CH₂⁷⁺ as a scalene triangle, lowest π state: a two-sided bound from Temple's inequality, with the next level bounded by Sturmians

An electron moves around these fixed nuclei, with positions (x, y, z) in bohr:
  1: charge 6 at (−0.01, 0, 0)
  2: charge 1 at (0.97, 0.69, 0)
  3: charge 1 at (1.27, −0.89, 0)
E is the lowest level that is odd in z. In atomic units, without the constant repulsion between the nuclei, H = −∇²/2 + V, where V is the sum over the nuclei of −(charge)/(distance from the nucleus). The lowest such state is χ = z times a positive function, as it has no nodes beyond those that its symmetry forces. Since ∇²χ = 0, ∇²(χf) = χΔf, where Δf = ∇²f + 2∇χ·∇f/χ.
A variational calculation with many Gaussians gives E ≈ −5.865 (computed). It guides the search, but the proof does not rely on it. The task is to bound E from both sides, without a basis set. Proved bounds are rounded outwards at each step, and the window comes from the printed bounds.

Let E₁ be the next level among states that are odd in z, as the lowest one is. On these states (H − E)(H − E₁) ≥ 0, as no level lies between. For a trial state with mean ⟨H⟩ < E₁ and variance σ² = ⟨H²⟩ − ⟨H⟩², that gives
  ⟨H⟩ − σ²/(E₁ − ⟨H⟩) ≤ E ≤ ⟨H⟩ (Temple's inequality).
E₁ may be replaced by a proved lower bound that is still above ⟨H⟩, but not by a variational estimate, which is too high. So first bound E₁ from below.

Let T = (k² − ∇²)/2. By the Birman–Schwinger principle, H has as many levels below −k²/2 as −kT⁻¹V has eigenvalues above k. For one nucleus of charge Z, that operator's eigenvalues are Z/n, and its eigenfunctions are the Sturmians of shell n, which are hydrogen-like orbitals that all have the exponent k. Keep the shells n ≤ N on each nucleus, and raise its other eigenvalues to Z/(N + 1). In the inner product ⟨f|T|g⟩, that gives
  −kT⁻¹V ≤ C + F,
where the number C is the sum of Z/(N + 1) over the nuclei, and F is the sum of Z(1/n − 1/(N + 1)) times the projection on each shell that is kept. F has finite rank, so its eigenvalues are those of a small matrix of the Sturmians' overlaps. These are polynomials times exponentials, such as (1 + kR) exp(−kR) for two 1s Sturmians a distance R apart. If C plus F's second largest eigenvalue on these states is at most k, then E₁ ≥ −k²/2. Each step tries one more shell on each group of nuclei, up to N = 3, and keeps the best if it gains enough. Here are the smallest such k, rounded up, as shells are added, where N is listed for the groups of nuclei {1}, {2} and {3}:
  N | size of the matrix | C | k | F's two largest eigenvalues | −k²/2, rounded down
  2, 2, 2 | 3 | 2.667 | 2.84 | 1.019, 0.172 | −4.1
  3, 2, 2 | 6 | 2.167 | 2.75 | 1.521, 0.573 | −3.8 (kept)
  2, 3, 2 | 6 | 2.583 | 2.82 | 1.054, 0.232 | −4.0
  2, 2, 3 | 6 | 2.583 | 2.83 | 1.035, 0.246 | −4.1
  3, 3, 2 | 9 | 2.083 | 2.71 | 1.560, 0.619 | −3.7
  3, 2, 3 | 9 | 2.083 | 2.7 | 1.542, 0.609 | −3.7 (kept)
  3, 3, 3 | 12 | 2.000 | 2.65 | 1.585, 0.650 | −3.6 (kept)
At k = 2.65, the condition was verified in interval arithmetic, which proves E₁ ≥ −3.6.

Terms that are alike share a coefficient, and are written as sums:
  Σ is over all the nuclei
  Σ_B is over nucleus 2
  Σ_K is over the pair (1, 2), 1.2 apart
  Σ_L is over the pair (1, 3), 1.6 apart
  Σ_M is over the pair (2, 3), 1.6 apart
Inside a sum, a is the electron's distance from the first nucleus and b from the second. So |∇a| = 1 and Δa = 4/a, and c = ∇a·∇b is the cosine of the angle between the directions to the two nuclei. Also r² = x² + y² + z².

Now take ψ = χP, with P a combination of Slater-like functions, so that Hψ = χ(VP − ΔP/2). The variance is the mean square of Hψ/ψ − ⟨H⟩, the deviation of the local energy. The tables of regions show where that is large, but do not steer the search. Each round scans a fixed list of functions, with exponents and constants sized from the variational calculation, skipping any that are nearly combinations of those in use. Of the candidates that do not raise ⟨H⟩ too far, it keeps the one that gives the least σ². The others shown are sampled afterwards, favouring a low σ² or ⟨H⟩ but leaving out near-ties with the one kept. These rounds are only computed, and the last state is then treated rigorously.

Using the computed E, draw an exponent at random near 0.9√(−2E), and round it. Start with equal orbitals on all the nuclei, P = Σ(exp(−2.9a)).
Then ⟨H⟩ ≈ −4.06 and σ² ≈ 11. Temple's correction is about 11/0.46 ≈ 24.

Round 1. The variance comes from these regions:
  region | probability | share of σ² | mean deviation there
  within 0.5 of nucleus 1 | 5% | 5% | −3.4
  within 0.5 of nucleus 2 | 4% | 29% | 7
  within 0.5 of nucleus 3 | 4% | 37% | 8
  in between | 54% | 24% | −0.3
  over 1 from every nucleus | 33% | 5% | −0.9
Some of the candidates have these Laplacians:
  f = Σ_L(exp(−2.32a − 0.58b)), Δf = Σ_L((−9.28/a − 2.32/b + 0.3364(17 + 8c)) exp(−2.32a − 0.58b)).
  f = Σ_M(a² exp(−2.9b)), Δf = Σ_M((10 − 11.6a²/b + 8.41a² − 11.6ac) exp(−2.9b)).
  f = Σ_L((a − b) exp(−2.9a)), Δf = Σ_L((4/a − 11.6(a − b)/a − 4/b + 5.8(c − 1) + 8.41(a − b)) exp(−2.9a)).
  f = exp(−2.9√(0.5 + r²)), Δf = (8.41r²/(0.5 + r²) + 2.9r²/((0.5 + r²)√(0.5 + r²)) − 14.5/√(0.5 + r²)) exp(−2.9√(0.5 + r²)).
  f = Σ_L(exp(−2.9a)/(2 + b)), Δf = Σ_L((−11.6/(a(2 + b)) + 8.41/(2 + b) − 4/(b(2 + b)²) + 5.8c/(2 + b)² + 2/(2 + b)³) exp(−2.9a)).
With the coefficients that minimize σ² for each of the 90 candidates, the results include:
  function | its coefficient | ⟨H⟩ | σ²
  Σ_L(exp(−2.32a − 0.58b)) | 120 | −5.623 | 0.979
  Σ_M(a² exp(−2.9b)) | −0.27 | −4.386 | 9.09
  Σ_L((a − b) exp(−2.9a)) | −14 | −5.371 | 2.43
  exp(−2.9√(0.5 + r²)) | 32 | −5.472 | 2.36
  Σ_L(exp(−2.9a)/(2 + b)) | 480 | −5.844 | 0.105
Keep Σ_L(exp(−2.9a)/(2 + b)). Rounded, P = Σ(exp(−2.9a)) + 500 Σ_L(exp(−2.9a)/(2 + b)).
Then ⟨H⟩ ≈ −5.844 and σ² ≈ 0.11. Temple's correction is about 0.11/2.2 ≈ 0.050.

Round 2. The variance comes from these regions:
  region | probability | share of σ² | mean deviation there
  within 0.5 of nucleus 1 | 18% | 32% | −0.23
  within 0.5 of nucleus 2 | under 0.5% | 3% | −1.1
  within 0.5 of nucleus 3 | under 0.5% | 2% | 1.4
  in between | 57% | 52% | 0.01
  over 1 from every nucleus | 25% | 11% | 0.15
Some of the candidates have these Laplacians:
  f = Σ_K(exp(−2.9a)/(0.5 + b)), Δf = Σ_K((−11.6/(a(0.5 + b)) + 8.41/(0.5 + b) − 4/(b(0.5 + b)²) + 5.8c/(0.5 + b)² + 2/(0.5 + b)³) exp(−2.9a)).
  f = Σ_M(exp(−2.9a)/(2 + b)), Δf = Σ_M((−11.6/(a(2 + b)) + 8.41/(2 + b) − 4/(b(2 + b)²) + 5.8c/(2 + b)² + 2/(2 + b)³) exp(−2.9a)).
  f = Σ_L((a² − b²) exp(−4a)), Δf = Σ_L((−32a + 16b²/a + 16a² − 16b² + 16bc) exp(−4a)).
  f = Σ_B(a exp(−10a)), Δf = Σ_B((4/a − 60 + 100a) exp(−10a)).
With the coefficients that minimize σ² for each of the 89 candidates, the results include:
  function | its coefficient | ⟨H⟩ | σ²
  Σ_K(exp(−2.9a)/(0.5 + b)) | 180 | −5.8575 | 0.0543
  Σ_M(exp(−2.9a)/(2 + b)) | 160 | −5.8456 | 0.101
  Σ_L((a² − b²) exp(−4a)) | −8.4 | −5.8530 | 0.0531
  Σ_B(a exp(−10a)) | no gain (meaning under about 1%)
  Σ_L((a − b) exp(−2.9a)) | −15 | −5.8530 | 0.0492
Keep Σ_L((a − b) exp(−2.9a)). Rounded, P = Σ(exp(−2.9a)) + 400 Σ_L(exp(−2.9a)/(2 + b)) − 15 Σ_L((a − b) exp(−2.9a)).
Then ⟨H⟩ ≈ −5.853 and σ² ≈ 0.049. Temple's correction is about 0.049/2.3 ≈ 0.021.

Round 3. The variance comes from these regions:
  region | probability | share of σ² | mean deviation there
  within 0.5 of nucleus 1 | 19% | 8% | −0.01
  within 0.5 of nucleus 2 | under 0.5% | 7% | −1.2
  within 0.5 of nucleus 3 | under 0.5% | 3% | 1.2
  in between | 57% | 61% | −0.04
  over 1 from every nucleus | 24% | 21% | 0.11
Some of the candidates have these Laplacians:
  f = Σ_M(b exp(−2.9a)), Δf = Σ_M((4/b − 11.6b/a + 8.41b − 5.8c) exp(−2.9a)).
  f = Σ_K(exp(−1.45a − 1.45b)/(a + b)), Δf = Σ_K((−5.8/(a(a + b)) − 5.8/(b(a + b)) + 4.205(1 + c)/(a + b) − 4/(a(a + b)²) − 4/(b(a + b)²) + 5.8(1 + c)/(a + b)² + 4(1 + c)/(a + b)³) exp(−1.45a − 1.45b)).
  f = x exp(−4√(0.5 + r²)), Δf = (16r²x/(0.5 + r²) + 4r²x/((0.5 + r²)√(0.5 + r²)) − 28x/√(0.5 + r²)) exp(−4√(0.5 + r²)).
  f = r² exp(−2.9√(0.5 + r²)), Δf = (10 + 8.41r⁴/(0.5 + r²) + 2.9r⁴/((0.5 + r²)√(0.5 + r²)) − 26.1r²/√(0.5 + r²)) exp(−2.9√(0.5 + r²)).
With the coefficients that minimize σ² for each of the 88 candidates, the results include:
  function | its coefficient | ⟨H⟩ | σ²
  Σ_M(b exp(−2.9a)) | 1.7 | −5.8539 | 0.0472
  Σ_K(exp(−1.45a − 1.45b)/(a + b)) | −180 | −5.8595 | 0.0230
  Σ_K(exp(−2.9a)/(0.5 + b)) | 91 | −5.8613 | 0.0165
  x exp(−4√(0.5 + r²)) | 110 | −5.8606 | 0.0283
  r² exp(−2.9√(0.5 + r²)) | −3.6 | −5.8545 | 0.0456
Keep Σ_K(exp(−2.9a)/(0.5 + b)). Rounded, P = Σ(exp(−2.9a)) + 700 Σ_L(exp(−2.9a)/(2 + b)) − 30 Σ_L((a − b) exp(−2.9a)) + 91 Σ_K(exp(−2.9a)/(0.5 + b)).
Then ⟨H⟩ ≈ −5.8607 and σ² ≈ 0.017. Temple's correction is about 0.017/2.3 ≈ 0.0074.

Round 4. The variance comes from these regions:
  region | probability | share of σ² | mean deviation there
  within 0.5 of nucleus 1 | 20% | 11% | 0.02
  within 0.5 of nucleus 2 | under 0.5% | 4% | 0.02
  within 0.5 of nucleus 3 | under 0.5% | 1% | 0.3
  in between | 57% | 40% | −0.03
  over 1 from every nucleus | 23% | 44% | 0.06
Some of the candidates have these Laplacians:
  f = Σ_B(a exp(−2.9a)), Δf = Σ_B((4/a − 17.4 + 8.41a) exp(−2.9a)).
  f = Σ_M((a − b) exp(−2.9a)), Δf = Σ_M((4/a − 11.6(a − b)/a − 4/b + 5.8(c − 1) + 8.41(a − b)) exp(−2.9a)).
  f = Σ_K(b² exp(−2.9a)), Δf = Σ_K((10 − 11.6b²/a + 8.41b² − 11.6bc) exp(−2.9a)).
  f = x exp(−2.9√(1 + r²))/(1 + r²), Δf = (−20.3x/((1 + r²)√(1 + r²)) − 14x/(1 + r²)² + 8.41r²x/(1 + r²)² + 14.5r²x/((1 + r²)²√(1 + r²)) + 8r²x/(1 + r²)³) exp(−2.9√(1 + r²)).
  f = Σ_M((a² − b²) exp(−4a)), Δf = Σ_M((−32a + 16b²/a + 16a² − 16b² + 16bc) exp(−4a)).
With the coefficients that minimize σ² for each of the 87 candidates, the results include:
  function | its coefficient | ⟨H⟩ | σ²
  Σ_B(a exp(−2.9a)) | 7.2 | −5.8618 | 0.0146
  Σ_M((a − b) exp(−2.9a)) | no gain
  Σ_K(b² exp(−2.9a)) | −2.9 | −5.8629 | 0.0125
  x exp(−2.9√(1 + r²))/(1 + r²) | 110 | −5.8633 | 0.00989
  Σ_M((a² − b²) exp(−4a)) | 0.27 | −5.8614 | 0.0163
Keep x exp(−2.9√(1 + r²))/(1 + r²). Rounded, P = Σ(exp(−2.9a)) + 500 Σ_L(exp(−2.9a)/(2 + b)) − 27 Σ_L((a − b) exp(−2.9a)) + 60 Σ_K(exp(−2.9a)/(0.5 + b)) + 110x exp(−2.9√(1 + r²))/(1 + r²).
Then ⟨H⟩ ≈ −5.8634 and σ² ≈ 0.010. Temple's correction is about 0.010/2.3 ≈ 0.0043.
One more round finds a smaller σ², but it is below the search's preset floor on σ², so that state is not kept, and the search stops.

For the last state kept, integration with interval arithmetic on boxes, with separate bounds at the nuclei and far away, gives −5.86374 ≤ ⟨H⟩ ≤ −5.86301 and σ² ≤ 0.0103. Temple's correction is at most 0.0103/2.26 ≤ 0.00456, which proves −5.86830 ≤ E ≤ −5.86301, a window of 0.0053.